Exactly solvable pieces for the spin-1/2 Heisenberg model on a modulated pyrochlore lattice, J = (−1, 1/3)

Spins 1/2 sit on an infinite pyrochlore lattice with a periodic pattern of couplings. Its 3D cell has four sites (A1 to A3, B), and B(1,0,0) is B shifted by (1,0,0) cells. Each cell's twelve bonds form two symmetry classes:
class 1, J₁ = −1: A1–B, A1–B(1,0,0), A2–B, A2–B(1,0,1), A3–B, A3–B(1,−1,0) (making a connected net)
class 2, J₂ = 1/3: A1–A2, A1–A2(0,0,−1), A1–A3, A1–A3(0,1,0), A2–A3, A2–A3(0,1,1) (making sheets)
H = Σ J Sᵢ·Sⱼ counts each bond once, with ħ = 1. Bound the ground-state energy per site, e.

Decimal bounds are rounded outwards (lower ones down, upper ones up). Gaps and percentages come from the printed numbers.

Let cₖ be the mean of ⟨S·S⟩ over class k. The classes have 3/2 and 3/2 bonds per site, so e = −(3/2)c₁ + (1/2)c₂. An operator inequality on a small piece, averaged over its symmetry copies, constrains c₁ and c₂ in any state. Minimizing e under such constraints gives a lower bound. A piece's sites are numbered as listed, and a sum of spins shares its letter with its quantum number.

Single bonds allow −3/4 ≤ c₁, c₂ ≤ 1/4, so e ≥ −3/4, with the optimum c = (1/4, −3/4).

Stars.
(a) On the four-arm star {A1, A2, A3, A2(0,0,−1), A3(0,1,0)}, K = S₂+S₃+S₄+S₅ and T = S₁+K give S₁·K = (1/2)T(T+1) − (1/2)K(K+1) − 3/8, with minimum −3/2 at (K, T) = (2, 3/2) (next −1 at (1, 1/2), then 0 at (0, 1/2)). Its four bonds of class 2 give 4c₂ ≥ −3/2, which the last optimum's −3 violates.
By c₁ ≤ 1/4 and (a), e = (3/2)(−c₁) + (1/8)(4c₂) ≥ −3/8 − 3/16 = −9/16, now at c = (1/4, −3/8).

Simplices.
(b) On the triangle {A1, A2, A3}, T = S₁+S₂+S₃ gives S₁·S₂ + S₁·S₃ + S₂·S₃ = (1/2)T(T+1) − 9/8, with minimum −3/4 at T = 1/2 (next 3/4 at 3/2). Its three bonds of class 2 give 3c₂ ≥ −3/4, which the last optimum's −9/8 violates.
By c₁ ≤ 1/4 and (b), e = (3/2)(−c₁) + (1/6)(3c₂) ≥ −3/8 − 1/8 = −1/2, now at c = (1/4, −1/4).

Complete multipartite pieces gain nothing, as c = (1/4, −1/4) still satisfies the one inequality kept for these pieces: 2c₁ + 2c₂ ≥ −2, from equal weights on the square {A1, A2, A3, B} (opposite corners first).

Pieces with weighted inner bonds.
(c) On the tetrahedron {B, A1, A2, A3}, K = S₂+S₃+S₄ and T = S₁+K give −3S₁·K + S₂·S₃ + S₂·S₄ + S₃·S₄ = −(3/2)T(T+1) + 2K(K+1), with minimum −3/2 at (K, T) = (1/2, 1) and (3/2, 2) (next 3/2 at (1/2, 0), then 9/2 at (3/2, 1)). Its bonds 1–2, 1–3, 1–4 (class 1) and 2–3, 2–4, 3–4 (class 2), counted with their weights, give −9c₁ + 3c₂ ≥ −3/2, which the last optimum's −3 violates.
By (c), e = (1/6)(−9c₁ + 3c₂) ≥ −1/4, now at c = (1/4, 1/4).

Trial states give upper bounds.
Put all spins up. Then 0 of 6 and 0 of 6 bonds are antiparallel, so c = (1/4, 1/4) and e ≤ −1/4 = −0.25.

Each row keeps the pieces above it, except in the last column. Gaps run from the exact fractions above to the −1/4 of the collinear state, relative to its magnitude.
pieces added | inequalities kept for these pieces (the strongest for each left side) | e ≥ | gap | e ≥ from these and single bonds
single bonds | 4 | −0.7500 | 200% | −0.7500
stars | 6 | −0.5625 | 125% | −0.5625
simplices | 3 | −0.5000 | 100% | −0.5000
complete multipartite pieces | 1 | −0.5000 | 100% | −0.7500
pieces with weighted inner bonds | 38 | −0.2500 | 0% | −0.2500
Of the inequalities kept in all rows together, 44 aren't printed above, as no bound in the table needs them.

The bounds meet, so e = −1/4 and the collinear state is an exact ground state. With e ≤ −1/4, single bonds and the lettered inequalities force c₁ ≥ 0.083; c₂ ≥ −0.250.